Grand potential of free fermions on a three-dimensional net with coordination 3, 4, 5 and 6 at T = 1/2

The infinite net has sites A, B, C and D in each cell (r₁,r₂,r₃). The bonds are A–B, A–C, A–D(0,0,−1), B–C(0,−1,0), B–D, B–D(0,0,−1), C–C(1,0,0), C–D, D–D(1,0,0) and their translates, where a bare letter means cell 0. Spinless fermions hop with the one-particle matrix h, whose elements are −1 on every bond, at zero chemical potential. With Boltzmann's constant 1, bound W = −T ln 2 − Ω, where Ω is the grand potential per site.

Bounds are rounded outwards (lower ones down, upper ones up), and the gaps between them come from the printed numbers.

Over h's eigenvalues ε, Ω = ⟨ε⟩/2 − T⟨ln 2cosh(ε/2T)⟩. So W is the mean of g(x) = (1/2) ln cosh(√x) over the spectrum of x = h². As a sum of T ln(1 + x/ν²) over Matsubara frequencies ν, g has derivatives of alternating sign. The absolute entries of h map the site weights (2, 3, 3, 4) to (10, 13, 15, 19), at most 5 times as much, so x ≤ 25.

Summing the squares in a row of hᵏ gives the diagonal of h²ᵏ.
At A, h²: 3×1² = 3; h⁴: 3² + 2² + 10×1² = 23; h⁶: 2×8² + 7² + 2×3² + 8×2² + 26×1² = 253; h⁸: 25² + 23² + 5×15² + 13² + 2×12² + 2×11² + 2×7² + 2×4² + 13×3² + 30×2² + 34×1² = 3379.
At B, h²: 4×1² = 4; h⁴: 4² + 2² + 14×1² = 34; h⁶: 10² + 9² + 8² + 7² + 4×3² + 8×2² + 32×1² = 394; h⁸: 34² + 25² + 2×19² + 2×17² + 2×16² + 2×15² + 3×13² + 2×12² + 11² + 2×7² + 5² + 2×4² + 16×3² + 34×2² + 38×1² = 5432.
At C, h²: 5×1² = 5; h⁴: 5² + 3×2² + 12×1² = 49; h⁶: 13² + 2×10² + 2×8² + 4×3² + 13×2² + 22×1² = 607; h⁸: 49² + 2×33² + 25² + 4×16² + 7×15² + 11² + 6×5² + 4×4² + 24×3² + 28×2² + 23×1² = 8489.
At D, h²: 6×1² = 6; h⁴: 6² + 3×2² + 16×1² = 64; h⁶: 13² + 2×12² + 10² + 9² + 8² + 4×3² + 16×2² + 26×1² = 828; h⁸: 64² + 2×33² + 25² + 4×19² + 4×17² + 2×16² + 4×15² + 2×13² + 7×5² + 6×4² + 27×3² + 26×2² + 27×1² = 11894.

For k = 0, 1, …, the moments mₖ = ⟨xᵏ⟩ begin 1, 9/2, 85/2, 1041/2, 14597/2, 222529/2, 3599743/2, 30484455. The means of (25 − x)xᵏ begin 41/2, 70, 542, 5714, 71198, 981741.

A Gauss, Radau or Lobatto rule replaces the spectrum by a few weighted nodes with the same moments up to order K, fixing none, one or both ends of x's range as nodes. The others are the roots of a polynomial that is orthogonal under the weight which vanishes at those ends. The rule integrates a Hermite interpolant of g, whose remainder has one sign, so rules with a node at 0 give lower bounds and the others upper bounds.
K = 1: Lobatto gives (41/50) g(0) + (9/50) g(25), so W ≥ 0.387.
   Gauss gives g(9/2), so W ≤ 0.722.
K = 2: Radau gives (89/170) g(0) + (81/170) g(85/9), so W ≥ 0.567.
   Radau gives 0.9497 g(140/41) + (89/1770) g(25) ≈ 0.5600 + 0.1083, so W ≤ 0.669.
K = 3: Lobatto gives 0.4584 g(0) + 0.5239 g(271/35) + (67/3775) g(25) ≈ 0 + 0.548 + 0.038, so W ≥ 0.586.
   Gauss, from the roots of 89x² − 1317x + 2144, gives 0.7618 g(1.862) + 0.2382 g(12.94) ≈ 0.280 + 0.346, so W ≤ 0.626.
K = 4: Radau, from the roots of 268x² − 5361x + 19633, gives 0.3514 g(0) + 0.5163 g(4.827) + 0.1323 g(15.18) ≈ 0 + 0.391 + 0.212, so W ≥ 0.603.
   Radau, from the roots of 6211x² − 79197x + 106216, gives 0.7030 g(1.523) + 0.2901 g(11.23) + 0.006870 g(25) ≈ 0.219 + 0.386 + 0.015, so W ≤ 0.620.
K = 5: Lobatto, from the roots of 13277x² − 235859x + 742440, gives 0.3182 g(0) + 0.50663 g(4.0890) + 0.17228 g(13.675) + 0.002896 g(25) ≈ 0 + 0.34105 + 0.25889 + 0.00624, so W ≥ 0.6061.
   Gauss, from the roots of 13797x³ − 351592x² + 2129451x − 1821208, gives 0.58597 g(1.0202) + 0.33621 g(7.7342) + 0.07782 g(16.73) ≈ 0.12934 + 0.35163 + 0.13219, so W ≤ 0.6132.

Gaps are relative to the last row's midpoint, W ≈ 0.610, and some odd K are skipped.
K | W ≥ | W ≤ | gap/W
6 | 0.6084 | 0.6117 | 0.54%
7 | 0.6089 | 0.6104 | 0.25%
8 | 0.60941 | 0.61012 | 0.12%
10 | 0.60965 | 0.60981 | 0.026%
12 | 0.609708 | 0.609744 | 0.0059%
14 | 0.6097210 | 0.6097296 | 0.0014%
These rules and 14 exact moments took 0.6 s. The high-temperature series begins 9/8 − 85/48 + 347/60 − 248149/10080 ≈ −19.48, with growing terms. Over a range of T, K = 8 gives:
T | W ≥ | W ≤
2 | 0.258073 | 0.258074
1 | 0.432800 | 0.432805
1/2 | 0.60941 | 0.61012
1/4 | 0.7322 | 0.7405
1/8 | 0.798 | 0.822

The derivatives of ½√x tanh(√x/2T) and of √x alternate too. At K = 14, the first gives the energy −0.834819 ≤ ⟨H − μN⟩ ≤ −0.834733 per site, hence for the entropy s = (⟨H − μN⟩ − Ω)/T, 0.24295 ≤ s ≤ 0.24315. The second gives −0.899 ≤ Ω ≤ −0.880 at T = 0.